Weighted clusters for a Kitaev–Heisenberg–Γ-type model on a 1/4-depleted square lattice, K = (1, 1, 1, 1), J = −0.2, Γ = 1

Spins 1/2 with Pauli matrices σ = (X, Y, Z) sit on an infinite square lattice with 1/4 of its sites removed. Its 2D cell has six sites (A1 to A4, B1, B2), and A4(0,−1) is A4 shifted by (0,−1) cells. Each cell's nine bonds form four symmetry classes:
class 1, K₁ = 1: x-bonds A1–A4(0,−1), A2–A3(−1,0) (making dimers)
class 2, K₂ = 1: y-bond A1–A2; z-bond A3–A4 (making dimers)
class 3, K₃ = 1: x-bond B1–B2 (making dimers)
class 4, K₄ = 1: y-bonds A3–B2, A4–B1; z-bonds A1–B2, A2–B1 (making three-site paths)
H = Σ K σᵞᵢσᵞⱼ + J Σ σᵢ·σⱼ + Γ Σ (σᵅᵢσᵝⱼ + σᵝᵢσᵅⱼ) counts each bond once, with J = −0.2 and Γ = 1. Here γ is the bond's own axis, and α and β are the other two. Bound the ground-state energy per site, e.

Bounds are rounded outwards (lower ones down, upper ones up), and a tiny safety margin can shift even round values. Gaps and percentages come from the printed numbers.

Let k₁, k₂, k₃, k₄ be the means of ⟨σᵞσᵞ⟩ over each class, c₁, c₂, c₃, c₄ those of ⟨σ·σ⟩ over each class and g₁, g₂, g₃, g₄ those of ⟨σᵅσᵝ + σᵝσᵅ⟩ over each class. Then e = (1/3)k₁ + (1/3)k₂ + (1/6)k₃ + (2/3)k₄ − (1/15)c₁ − (1/15)c₂ − (1/30)c₃ − (2/15)c₄ + (1/3)g₁ + (1/3)g₂ + (1/6)g₃ + (2/3)g₄. A symmetry that permutes the bonds' axes permutes X, Y and Z with them, by a rotation that includes time reversal if the permutation is odd. One bond is diagonal in Bell states, with levels −0.4, −1.2, −1.2, 2.8. Term by term, e ≥ −(3/2) × 1.2 = −1.8000.

Any state bounds e from above. These repeat a unit along the given cell vectors, perhaps with commuting or disjoint gates on top, so that interval arithmetic can evaluate them on the infinite lattice.
optimized unit | repeated by | e ≤
six unentangled spins | (1,0) (0,1) | −1.5 + 10⁻⁶
six spins with 9 commuting gates exp(−iθSᶻSᶻ), one a bond, in local axes | (1,0) (0,1) | −1.5106
one 12-site cluster | (1,1) (1,−1) | −1.5155
one 12-site cluster joined by three 4-site gates | (1,1) (1,−1) | −1.5166

For Anderson's cluster bound, spread one cell's total couplings, 2 for k₁, 2 for k₂, 1 for k₃, 4 for k₄, −0.4 for c₁, −0.4 for c₂, −0.2 for c₃, −0.8 for c₄, 2 for g₁, 2 for g₂, 1 for g₃ and 4 for g₄, over the matching terms in a cluster, to make an operator W. Averaged over its symmetry copies, ⟨W⟩ = 6e in the ground state, so e ≥ λ/6 for its lowest eigenvalue λ. The weights can be tuned, and other terms added with weights that cancel over equivalent places, since neither changes that average. These are four of 20 clusters tried with tuned weights, each the best trade-off of bound and simplicity in its size range, except II, picked as a weaker contrast:
I, A1 with its three neighbours and three further sites: A1, A2, A4(0,−1), B2, B1, A3(−1,0), A3
II, a class-4 bond with its four neighbours and one further site: A3, B2, A4, B1, A2(1,0), A1, A4(0,−1)
III, A1 with its three neighbours and five further sites: A1, A2, A4(0,−1), B2, B1, A3(−1,0), A3(0,−1), A3, A4
IV, a class-3 bond with its four neighbours and four further sites: B1, B2, A1, A2, A3, A4, A1(0,1), A2(1,0), A3(−1,0), A4(0,−1)

The table has certified lower bounds on e, with the number of free weights in brackets. The gap is from a row's best bound to the best trial state's energy, relative to that energy's magnitude, 1.5166.
cluster | sites | bonds by class | equal weights | tuned weights | added pair terms | gap | seconds
I | 7 | 2+1+1+3 | −1.5681 | −1.5524 (9) | −1.5502 (98) | 2.2% | 9
II | 7 | 2+1+1+3 | −1.5783 | −1.5571 (9) | −1.5514 (98) | 2.3% | 6
III | 9 | 2+3+1+4 | −1.5499 | −1.5437 (18) | not run | 1.8% | 1
IV | 10 | 4+2+1+4 | −1.5424 | none free | −1.5424 (3) | 1.7% | 1

Number the sites of IV from 1 to 10. Equal weights put 0.5 for k₁ on 3–10, 4–9, 5–8, 6–7; 1 for k₂ on 3–4, 5–6; 1 for k₃ on 1–2; 1 for k₄ on 1–4, 1–6, 2–3, 2–5; −0.1 for c₁ on 3–10, 4–9, 5–8, 6–7; −0.2 for c₂ on 3–4, 5–6; −0.2 for c₃ on 1–2; −0.2 for c₄ on 1–4, 1–6, 2–3, 2–5; 0.5 for g₁ on 3–10, 4–9, 5–8, 6–7; 1 for g₂ on 3–4, 5–6; 1 for g₃ on 1–2; 1 for g₄ on 1–4, 1–6, 2–3, 2–5. Interval Cholesky factorization proves W ≥ −9.2540, so e ≥ −1.5424.

So −1.5424 ≤ e ≤ −1.5166, which is 0.0166 to 0.0424 below the unentangled state's −1.5. Diagonalizing 12 sites with periods (1,1) (1,−1) gives an uncertified −1.5351.
uncertified mean | optimum of cluster IV | best trial state | difference × coefficient in e
k₁ | −0.2978 | −0.1856 | 0.0374
k₂ | −0.3469 | −0.5834 | −0.0788
k₃ | −0.3467 | −0.5749 | −0.0380
k₄ | −0.3189 | −0.2003 | 0.0791
c₁ | 0.2400 | 0.4614 | −0.0148
c₂ | 0.1140 | −0.6388 | 0.0502
c₃ | 0.0932 | −0.5938 | 0.0229
c₄ | 0.1755 | 0.4572 | −0.0376
g₁ | −0.6934 | −0.7933 | −0.0333
g₂ | −0.6505 | −0.4140 | 0.0788
g₃ | −0.6500 | −0.4241 | 0.0377
g₄ | −0.6760 | −0.7928 | −0.0779
The last column adds up to 0.0257, which differs from cluster IV's gap of 0.0258 owing to rounding.

Retuning cluster I, without added terms, at other values of Γ gives these bounds, beside some of its uncertified means:
Γ | e ≥ | g₁ | g₂ | g₃ | g₄
0.25 | −0.9751 | −0.12 | −0.31 | −0.32 | −0.28
0.5 | −1.1139 | −0.35 | −0.52 | −0.56 | −0.47
0.75 | −1.3141 | −0.54 | −0.61 | −0.63 | −0.60
1.25 | −1.8168 | −0.80 | −0.71 | −0.67 | −0.73
1.5 | −2.1026 | −0.89 | −0.80 | −0.75 | −0.74
2 | −2.7370 | −0.99 | −1.07 | −1.07 | −0.75
Used as a trial state at another Γ, the original ground state has energy e + ((1/3)g₁ + (1/3)g₂ + (1/6)g₃ + (2/3)g₄)(Γ − 1), which can't be below that row's bound. Since e ≤ −1.5166, Γ = 1.5 gives (1/3)g₁ + (1/3)g₂ + (1/6)g₃ + (2/3)g₄ ≥ (−2.1026 + 1.5166)/0.5 ≥ −1.172 and Γ = 0.75 gives (1/3)g₁ + (1/3)g₂ + (1/6)g₃ + (2/3)g₄ ≤ (−1.3141 + 1.5166)/(−0.25) ≤ −0.810.